Ground-state bootstrap of a ring of quartic oscillators with one diagonal

On the whole of ℝ⁴, with ħ = 1, H = ½(p_x² + p_y² + p_z² + p_w²) + V and
  V = (x² + y² + z² + w²) + 0.5(x⁴ + y⁴ + z⁴ + w⁴) + 0.25[(x − w)⁴ + (x − y)⁴ + (x − z)⁴ + (y − z)⁴] + zw.
Bound the ground energy E₀ on both sides.

Bounds, including derived ones, are rounded outwards (lower ones down, upper ones up). Widths, growth factors and percentages come from the printed numbers, and keep two significant digits.

Expanded, V = 1.25x⁴ − x³y − x³z − x³w + 1.5x²y² + 1.5x²z² + 1.5x²w² − xy³ − xz³ − xw³ + y⁴ − y³z + 1.5y²z² − yz³ + z⁴ + 0.75w⁴ + x² + y² + z² + zw + w². The ground state is invariant under (x, y, z, w) → (−x, −y, −z, −w). The partial derivatives of V are
  V_x = 5x³ − 3x²y − 3x²z − 3x²w + 3xy² + 3xz² + 3xw² − y³ − z³ − w³ + 2x
  V_y = −x³ + 3x²y − 3xy² + 4y³ − 3y²z + 3yz² − z³ + 2y
  V_z = −x³ + 3x²z − 3xz² − y³ + 3y²z − 3yz² + 4z³ + 2z + w
  V_w = −x³ + 3x²w − 3xw² + 3w³ + z + 2w
Stationarity, ⟨[H, O]⟩ = 0, gives
  O = xp_x: ⟨p_x²⟩ = 5⟨x⁴⟩ − 3⟨x³y⟩ − 3⟨x³z⟩ − 3⟨x³w⟩ + 3⟨x²y²⟩ + 3⟨x²z²⟩ + 3⟨x²w²⟩ − ⟨xy³⟩ − ⟨xz³⟩ − ⟨xw³⟩ + 2⟨x²⟩
  O = yp_y: ⟨p_y²⟩ = −⟨x³y⟩ + 3⟨x²y²⟩ − 3⟨xy³⟩ + 4⟨y⁴⟩ − 3⟨y³z⟩ + 3⟨y²z²⟩ − ⟨yz³⟩ + 2⟨y²⟩
  O = zp_z: ⟨p_z²⟩ = −⟨x³z⟩ + 3⟨x²z²⟩ − 3⟨xz³⟩ − ⟨y³z⟩ + 3⟨y²z²⟩ − 3⟨yz³⟩ + 4⟨z⁴⟩ + 2⟨z²⟩ + ⟨zw⟩
  O = wp_w: ⟨p_w²⟩ = −⟨x³w⟩ + 3⟨x²w²⟩ − 3⟨xw³⟩ + 3⟨w⁴⟩ + ⟨zw⟩ + 2⟨w²⟩
  O = xp_y − yp_x: −⟨x⁴⟩ − 2⟨x³y⟩ + 3⟨x²yz⟩ + 3⟨x²yw⟩ + ⟨xy³⟩ − 3⟨xy²z⟩ − 3⟨xyw²⟩ − ⟨xz³⟩ + ⟨y⁴⟩ + ⟨yz³⟩ + ⟨yw³⟩ = 0
  O = xp_z − zp_x: −⟨x⁴⟩ − 2⟨x³z⟩ + 3⟨x²yz⟩ + 3⟨x²zw⟩ − ⟨xy³⟩ − 3⟨xyz²⟩ + ⟨xz³⟩ − 3⟨xzw²⟩ + ⟨y³z⟩ + ⟨z⁴⟩ + ⟨zw³⟩ + ⟨xw⟩ = 0
So E₀ = ⟨ε⟩, with ε = 3.75x⁴ − 3x³y − 3x³z − 3x³w + 4.5x²y² + 4.5x²z² + 4.5x²w² − 3xy³ − 3xz³ − 3xw³ + 3y⁴ − 3y³z + 4.5y²z² − 3yz³ + 3z⁴ + 2.25w⁴ + 2x² + 2y² + 2z² + 2zw + 2w².

Every state has ⟨O†O⟩ ≥ 0, and the ground state also has ⟨O†[H, O]⟩ ≥ 0, as O cannot lower its energy. For O = ∂_x + W, with a polynomial W, these are ⟨P⟩ ≥ 0 and ⟨N⟩ ≥ 0, where
  P = xV_x + W² − W_x, N = ½V_xx − 2WV_x + 0.5|∇W|², and likewise in the other variables.

From below:
  O = ∂_x + 2.1x − 0.1y − 0.1z − 0.1w: P₁ = 5x⁴ − 3x³y − 3x³z − 3x³w + 3x²y² + 3x²z² + 3x²w² − xy³ − xz³ − xw³ + 6.41x² − 0.42xy − 0.42xz − 0.42xw + 0.01y² + 0.02yz + 0.02yw + 0.01z² + 0.02zw + 0.01w² − 2.1
  O = ∂_y − 0.1x + 1.9y − 0.2z: P₂ = −x³y + 3x²y² − 3xy³ + 4y⁴ − 3y³z + 3y²z² − yz³ + 0.01x² − 0.38xy + 0.04xz + 5.61y² − 0.76yz + 0.04z² − 1.9
  O = ∂_z − 0.1x − 0.2y + 1.9z + 0.2w: P₃ = −x³z + 3x²z² − 3xz³ − y³z + 3y²z² − 3yz³ + 4z⁴ + 0.01x² + 0.04xy − 0.38xz − 0.04xw + 0.04y² − 0.76yz − 0.08yw + 5.61z² + 1.76zw + 0.04w² − 1.9
  O = ∂_w − 0.1x + 0.2z + 1.7w: P₄ = −x³w + 3x²w² − 3xw³ + 3w⁴ + 0.01x² − 0.04xz − 0.34xw + 0.04z² + 1.68zw + 4.89w² − 1.7
  ε − 0.5P₁ − 0.5P₂ − 0.5P₃ − 0.5P₄ = 1.25x⁴ − x³y − x³z − x³w + 1.5x²y² + 1.5x²z² + 1.5x²w² − xy³ − xz³ − xw³ + y⁴ − y³z + 1.5y²z² − yz³ + z⁴ + 0.75w⁴ − 1.22x² + 0.38xy + 0.4xz + 0.4xw − 0.83y² + 0.75yz + 0.03yw − 0.85z² + 0.27zw − 0.47w² + 3.8
This is 3.34 plus a sum of squares, whose exact Gram matrix has size 11.
Hence E₀ ≥ 3.34.

From above:
  O = ∂_x + 3x − 0.1y − 0.1z − 0.1w: N₅ = −30x⁴ + 19x³y + 19x³z + 19x³w − 18.6x²y² − 1.2x²yz − 1.2x²yw − 18.6x²z² − 1.2x²zw − 18.6x²w² + 6.6xy³ + 0.6xy²z + 0.6xy²w + 0.6xyz² + 0.6xyw² + 6.6xz³ + 0.6xz²w + 0.6xzw² + 6.6xw³ − 0.2y⁴ − 0.2y³z − 0.2y³w − 0.2yz³ − 0.2yw³ − 0.2z⁴ − 0.2z³w − 0.2zw³ − 0.2w⁴ − 4.5x² − 2.6xy − 2.6xz − 2.6xw + 1.5y² + 1.5z² + 1.5w² + 5.515
  O = ∂_y − 0.1x + 2.7y − 0.1z: N₆ = −0.2x⁴ + 6x³y − 0.2x³z − 16.8x²y² + 0.6x²yz + 17xy³ − 1.2xy²z + 0.6xyz² − 0.2xz³ − 21.6y⁴ + 17y³z − 16.8y²z² + 6yz³ − 0.2z⁴ + 1.5x² − 2.6xy − 4.8y² − 2.6yz + 1.5z² + 4.655
  O = ∂_z − 0.1x − 0.1y + 2.7z: N₇ = −0.2x⁴ − 0.2x³y + 6x³z + 0.6x²yz − 16.8x²z² − 0.2xy³ + 0.6xy²z − 1.2xyz² + 17xz³ − 0.2y⁴ + 6y³z − 16.8y²z² + 17yz³ − 21.6z⁴ + 1.5x² − 2.6xz + 0.2xw + 1.5y² − 2.6yz + 0.2yw − 4.8z² − 5.4zw + 4.655
  O = ∂_w − 0.1x + 2.4w: N₈ = −0.2x⁴ + 5.4x³w − 15x²w² + 15xw³ − 14.4w⁴ + 1.5x² + 0.2xz − 2.6xw − 4.8zw − 5.1w² + 3.885
  −ε − 0.17N₅ − 0.2N₆ − 0.2N₇ − 0.23N₈ = 1.476x⁴ − 1.39x³y − 1.39x³z − 1.472x³w + 2.022x²y² − 0.036x²yz + 0.204x²yw + 2.022x²z² + 0.204x²zw + 2.112x²w² − 1.482xy³ + 0.018xy²z − 0.102xy²w + 0.018xyz² − 0.102xyw² − 1.482xz³ − 0.102xz²w − 0.102xzw² − 1.572xw³ + 1.394y⁴ − 1.566y³z + 0.034y³w + 2.22y²z² − 1.566yz³ + 0.034yw³ + 1.394z⁴ + 0.034z³w + 0.034zw³ + 1.096w⁴ − 2.18x² + 0.962xy + 0.916xz + xw − 1.595y² + 1.04yz − 0.04yw − 1.595z² + 0.184zw − 1.082w² − 3.6931
This is −4.78 plus a sum of squares, whose exact Gram matrix has size 11.
Hence E₀ ≤ 4.78.

Give weight 1 to x, y, z and w and weight 2 to each momentum. Both conditions, for all O up to a total weight, and stationarity, for products of two such O, form a semidefinite program in the moments. Its least and greatest ⟨H⟩ bound E₀, and its duals are checked exactly. The width between the bounds is relative to the zero-point energy, E₀ − min V ≈ 3.92.

constraints | free moments | lower | upper | width | seconds
⟨V⟩ with position moments only | 45 | −0.0001 | none | — | 0.02
weight 2, without ⟨O†[H, O]⟩ ≥ 0 | 39 | 3.47 | none | — | 0.04
weight 2 (19 operators) | 39 | 3.47 | 4.58 | 0.28 | 0.06
weight 3 (55 operators) | 143 | 3.9151 | 3.951 | 0.0092 | 2

Trial states give E₀ ≤ 3.987 (Hartree product) and E₀ ≤ 3.9173 (15 oscillator states a variable). The bootstrap's upper bound passes the first at weight 3.

With constraints left out at weight 3, each bound's distance from the opposite end of the best interval, [3.9151, 3.9173], grows by the factor in brackets:

restriction | lower | upper
no O above weight 2 mixes variables | 3.858 (×27) | 4.03 (×3.2)
⟨O†O⟩ only to weight 2 | 3.47 (×200) | 4.58 (×19)
no O of weight 3 acts on x | 3.78 (×62) | 4.15 (×6.5)

The same constraints bound other means. The further columns are uncertified.

mean of | certified at weight 3 | a loose optimum at weight 2, without ⟨O†[H, O]⟩ ≥ 0 | Hartree product state
x² | [0.2019, 0.2061] | 0.23 | 0.19
y² | [0.2188, 0.2231] | 0.25 | 0.21
z² | [0.2206, 0.2254] | 0.26 | 0.21
w² | [0.2391, 0.2442] | 0.28 | 0.23
xy | [0.0212, 0.0250] | 0.019 | 0 within 10⁻⁴
zw | [−0.0226, −0.0184] | −0.036 | 0 within 10⁻⁴
yw | [−0.0020, 0.0019] | −0.0024 | 0 within 10⁻⁴
x⁴ | [0.1192, 0.1256] | 0.087 | 0.11
p_x² | [1.262, 1.280] | 1.09 | 1.30

O = 0.49x + 0.84y + z − 0.49w − 0.02x³ has zero mean, ⟨O[H, O]⟩ ≤ 1.0872 and ⟨O²⟩ ≥ 0.5707, so E₁ − E₀ ≤ 1.906 (diagonalization gives 1.875). A Gaussian with variances 0.19, 0.21, 0.21 and 0.23 gives E₀ ≤ 4.0023, above the best upper bound by 2.2% of the zero-point energy. The harmonic approximation min V + ½Σω, with min V ≈ 0 and ω ≈ 1, 1.41, 1.41, 1.73, gives 2.775, which is provably too low.